A particle in a wavy disc with the harmonic 1

A hard wall follows (0.8ρ cos t, ρ sin t), with ρ = 1 + 0.15 cos t. Bound the lowest eigenvalue λ of the continuum −∇² inside.

Bounds, including those on the sums u and v, are rounded outwards (lower ones down, upper ones up). Percentages come from the printed bounds.

The area is 0.809π, so Faber–Krahn gives λ ≥ 7.148. In polar coordinates, these two sums solve −∇²ψ = k²ψ exactly, for k = 2.7 and 2.72:

u = J₀(2.7r) + 0.38 J₁(2.7r) cos θ − 0.31 J₂(2.7r) cos 2θ − 0.05 J₃(2.7r) cos 3θ
v = J₀(2.72r) + 0.39 J₁(2.72r) cos θ − 0.31 J₂(2.72r) cos 2θ − 0.05 J₃(2.72r) cos 3θ

Along the part of the wall that symmetry doesn't repeat, with each term rounded to four decimals and left out if that gives zero:

t | r, θ | u on the wall | v on the wall
0° | 0.920, 0.0° | −0.0404 + 0.1904 − 0.1376 − 0.0107 = 0.0017 | −0.0496 + 0.1936 − 0.1384 − 0.0109 = −0.0053
15° | 0.933, 18.5° | −0.0578 + 0.1774 − 0.1110 − 0.0062 = 0.0024 | −0.0670 + 0.1803 − 0.1117 − 0.0063 = −0.0047
30° | 0.965, 35.8° | −0.0999 + 0.1445 − 0.0449 + 0.0035 = 0.0032 | −0.1089 + 0.1466 − 0.0451 + 0.0036 = −0.0038
45° | 1.002, 51.3° | −0.1443 + 0.1045 + 0.0320 + 0.0115 = 0.0037 | −0.1531 + 0.1058 + 0.0321 + 0.0116 = −0.0036
60° | 1.025, 65.2° | −0.1721 + 0.0669 + 0.0956 + 0.0129 = 0.0033 | −0.1806 + 0.0676 + 0.0959 + 0.0130 = −0.0041
75° | 1.026, 77.9° | −0.1729 + 0.0334 + 0.1345 + 0.0079 = 0.0029 | −0.1815 + 0.0337 + 0.1349 + 0.0080 = −0.0049
90° | 1.000, 90.0° | −0.1424 + 0.1456 = 0.0032 | −0.1512 + 0.1461 = −0.0051
105° | 0.950, 102.1° | −0.0795 − 0.0383 + 0.1285 − 0.0068 = 0.0039 | −0.0886 − 0.0389 + 0.1292 − 0.0069 = −0.0052
120° | 0.882, 114.8° | 0.0117 − 0.0835 + 0.0860 − 0.0094 = 0.0048 | 0.0024 − 0.0851 + 0.0866 − 0.0095 = −0.0056
135° | 0.809, 128.7° | 0.1184 − 0.1325 + 0.0267 − 0.0072 = 0.0054 | 0.1094 − 0.1354 + 0.0269 − 0.0073 = −0.0064
150° | 0.743, 144.2° | 0.2197 − 0.1776 − 0.0346 − 0.0020 = 0.0055 | 0.2112 − 0.1819 − 0.0349 − 0.0020 = −0.0076
165° | 0.697, 161.5° | 0.2926 − 0.2095 − 0.0806 + 0.0031 = 0.0056 | 0.2845 − 0.2150 − 0.0814 + 0.0032 = −0.0087
180° | 0.680, 180.0° | 0.3190 − 0.2211 − 0.0976 + 0.0052 = 0.0055 | 0.3111 − 0.2269 − 0.0986 + 0.0053 = −0.0091

A fine grid with a bound on the second derivative proves u ≥ 0.0017 and v ≤ −0.0035 on the whole wall. As v(0) = 1, a nodal domain of v lies inside, so λ ≤ 2.72² = 7.3984. If u were negative somewhere inside, that nodal domain would have the level 2.7², and so by Faber–Krahn an area of at least 0.7933π. For r ≤ 0.15, |Jₘ(x)| ≤ (x/2)ᵐ/m! gives u ≥ J₀(0.405) − 0.084 > 0. The remaining area 0.7865π is too small. So u is positive, and by Barta λ ≥ 2.7² = 7.29. Linear programs for the coefficients, which must leave a margin for the gaps in the grid, give:

highest order | lower | upper | gap/upper | time
0 | 5.4 | 12.6 | 57% | 0.2 s
1 | 5.78 | 8.85 | 35% | 0.5 s
2 | 7.22 | 7.45 | 3.1% | 0.4 s
4 | 7.3332 | 7.3354 | 0.030% | 0.6 s

The best lower bound, 7.3332, beats Faber–Krahn by 2.6%.